Delsarte–Yudin bounds for 17 particles on the sphere S³ with the double-Gaussian potential exp(−r²) − 0.25 exp(−0.25r²)

N = 17 classical particles lie on the unit sphere in ℝ⁴, and r is the chord between two. The energy E sums exp(−r²) − 0.25 exp(−0.25r²) over all 136 pairs, and E₀ is its minimum. Particles may coincide.

Bounds are rounded outwards (lower ones down, upper ones up). Gaps and the slack on the trial come from the printed bounds.

Write exp(−r²) − 0.25 exp(−0.25r²) as f(t), with t = x·y = 1 − r²/2. The zonal polynomials of S³ are P₁ = t, P₂ = (4t² − 1)/3, P₃ = 2t³ − t, P₄ = (16t⁴ − 12t² + 1)/5, P₅ = (16t⁵ − 16t³ + 3t)/3, … By the addition theorem, each structure factor S_k = 1 + (2/17) Σ_pairs P_k(t) is a sum of squares. For h = Σ c_k P_k,
E = 144.5 c₀ − 8.5 h(1) + Σ_pairs (f − h) + 8.5 Σ_(k≥1) c_k S_k,
so E₀ ≥ 144.5 c₀ − 8.5 h(1) if h ≤ f and c₁, c₂, … ≥ 0. Numerically f = 0.0588 + 0.296 P₁ + 0.245 P₂ + 0.108 P₃ + 0.0331 P₄ + 0.00779 P₅ + 0.00149 P₆ + 0.000240 P₇ + (3.34×10⁻⁵) P₈ + … No coefficient with 1 ≤ k ≤ 20 is below −10⁻⁵.

Linear programs find h, and interval arithmetic proves h ≤ f. The dual optimum (uncertified) gives a particle w partners at each contact point t, and its first negative S_k shows the least degree worth trying next.
degree | t (w) with w ≥ 0.01 | f(t) | lower bound | next S_k ≤ −0.002 (k ≤ 20) | seconds
1 | −0.063 (16) | −0.028 | −3.75 | S₂ = −4.3 | 0.04
2 | −1 (3), 0.15 (13) | −0.074, 0.019 | 0.28 | S₃ = −3.8 | 0.06
3 | −0.576 (6.9), 0.326 (9.1) | −0.071, 0.081 | 2.130 | S₄ = −0.85 | 0.06
4 | −1 (0.65), −0.468 (7.1), 0.356 (8.3) | −0.074, −0.067, 0.095 | 2.2591 | S₇ = −0.58 | 0.05
7 | −0.951 (0.85), −0.454 (6.9), 0.358 (8.2) | −0.074, −0.066, 0.096 | 2.2619 | S₈ = −0.27 | 0.06
9 | −1 (0.46), −0.779 (0.76), −0.439 (6.6), 0.359 (8.2) | −0.074, −0.074, −0.066, 0.096 | 2.2631 | S₁₃ = −0.067 | 0.07
13 | −0.998 (0.48), −0.772 (0.76), −0.438 (6.6), 0.359 (8.2) | −0.074, −0.074, −0.065, 0.096 | 2.2631 | – | 0.08

The best of 300 descents has, numerically, 10 kinds of site, with t from −0.817 to 0.490. Its S_k start 1×10⁻¹⁰, 0.00019, 0.00083, 0.013, 2.3, 1.4, 0.78, 0.93. Its verified energy gives 2.2631 ≤ E₀ ≤ 2.3050. Random positions average 8.003, so the correlation energy (the amount that the upper bound saves) is 5.698. Relative to the correlation energy, the gap is 106% at degree 1, 36% at 2, 3.1% at 3, 0.81% at 4, 0.76% at 7, 0.74% at 9 and 0.74% at 13.

A short certificate is exactly
h = 0.05573 + 0.2864 P₁ + 0.2296 P₂ + 0.0915 P₃ + 0.0188 P₄,
with h ≤ f proved on 11 subintervals. It has h(1) = 0.68203 against f(1) = 0.75, so E₀ ≥ 2.2557. Its slack on the trial is 0.0493. From unrounded values, the S_k supply 6.4% of that, including S₄ (4.4%). The table shares out the rest, assigning the trial's pairs to the nearest local minimum of f − h.
t | P₁, P₂, P₃, P₄ | f | h | pairs | share of slack
−1 | −1, 1, −1, 1 | −0.07365 | −0.07377 | 7 | 8.9%
−0.467 | −0.467, −0.043, 0.263, −0.171 | −0.06687 | −0.06691 | 50 | 24.1%
0.358 | 0.358, −0.162, −0.266, −0.055 | 0.09557 | 0.09557 | 79 | 60.6%

The same h gives E₀ ≥ 0.027865N² − 0.341015N for every N.
N | lower | upper
15 | 1.1544 | 1.1801
16 | 1.6772 | 1.7199
17 | 2.2557 | 2.3050
18 | 2.8899 | 2.9446
19 | 3.5799 | 3.6430